A renormalized lower bound for the cluster chain in a symmetry-breaking field

Each site n ∈ ℤ has a spin ½, with Pauli matrices Xₙ, Yₙ, Zₙ, and

H = Σₙ [−XₙZₙ₊₁Xₙ₊₂ − Xₙ − 0.75 Zₙ].

Bound the ground-state energy per site, e, by consistent marginals that a matrix-product tensor compresses.

Bounds are rounded outwards (lower ones down, upper ones up). Gaps come from the printed numbers.

Take the matrix-product state with A(↑) = [[6, 1], [−1, −3]] and A(↓) = [[3, −2], [2, 2]]. On the entries 11, 12, 22 of a symmetric M, its transfer map M → ΣAMAᵀ is [[45, 0, 5], [0, −17, −7], [5, 14, 13]], with leading eigenvalue 45.73. Contracting with the left and right fixed points [[0.873, 0.014], [0.014, 0.127]] and [[0.873, −0.014], [−0.014, 0.127]] (shown rounded) gives ⟨XₙZₙ₊₁Xₙ₊₂⟩ = 0.5886, ⟨Xₙ⟩ = 0.7549 and ⟨Zₙ⟩ = 0.5457, so e ≤ −1.7527. Bond dimension χ = 16 gives e ≤ −1.754523. The best product state found has −1.634582, which puts the correlation energy at about 0.119941. Gaps to −1.754523, in brackets below, are fractions of that.

Minimizing the energy over density matrices of a window whose left and right marginals agree gives e ≥ −1.770 on 3 sites (13%), −1.7612 on 4 (5.6%), −1.75501 on 5 (0.41%), −1.75501 on 6 (0.41%) and −1.754572 on 7 (0.041%), the last in 4 s.

Beyond six sites, keep only ω = (1⊗W⊗1)ρ(1⊗W⊗1)ᵀ, of side 4χ², where W sends the inner spins to the product of their matrices: ↑↑ → [[35, 3], [−3, 8]], ↑↓ → [[20, −10], [−9, −4]], ↓↑ → [[20, 9], [10, −4]], ↓↓ → [[5, −10], [10, 0]], and so on. If R and L multiply in one more spin's matrix on the right and on the left, the next length's ω′ ⪰ 0 has tr_right ω′ = (1⊗R)ω(1⊗R)ᵀ and tr_left ω′ = (L⊗1)ω(L⊗1)ᵀ. The true state meets all these conditions whatever the tensor, so each entry below is a lower bound on e. A column ends when it stalls, closes the gap or grows costly.

sites | side of ρ | the tensor above | a χ = 3 tensor with energy −1.754493 | a χ = 4 tensor with energy −1.754523
8 | 256 | −1.754572 (0.041%), 0.3 s | −1.754572 (0.041%), 0.8 s | −1.754572 (0.041%), 4 s
12 | 4096 | −1.754532 (0.0075%), 0.5 s | −1.754530 (0.0058%), 2 s | −1.754525 (0.0017%), 14 s
16 | 65536 | −1.754531 (0.0067%), 0.6 s | −1.754529 (0.0050%), 3 s | not run
24 | 2²⁴ | −1.754531 (0.0067%), 1 s | −1.754529 (0.0050%), 5 s | not run

Compression leaves a gap of 0.000002 at best in this table, 25 times smaller than the 0.000049 of seven full sites. A random χ = 2 tensor gives −1.754538 (0.013%) on 12 sites. Altogether −1.754525 ≤ e ≤ −1.754523. The lower bound comes from the table's entry for 12 sites and χ = 4, and the upper from the state with χ = 16, by separate certificates that are not printed.

uncertified mean | optimum on 12 sites, χ = 4 | a trial state of large χ
XₙZₙ₊₁Xₙ₊₂ | 0.6126 | 0.6126
Xₙ | 0.7388 | 0.7388
Zₙ | 0.5375 | 0.5375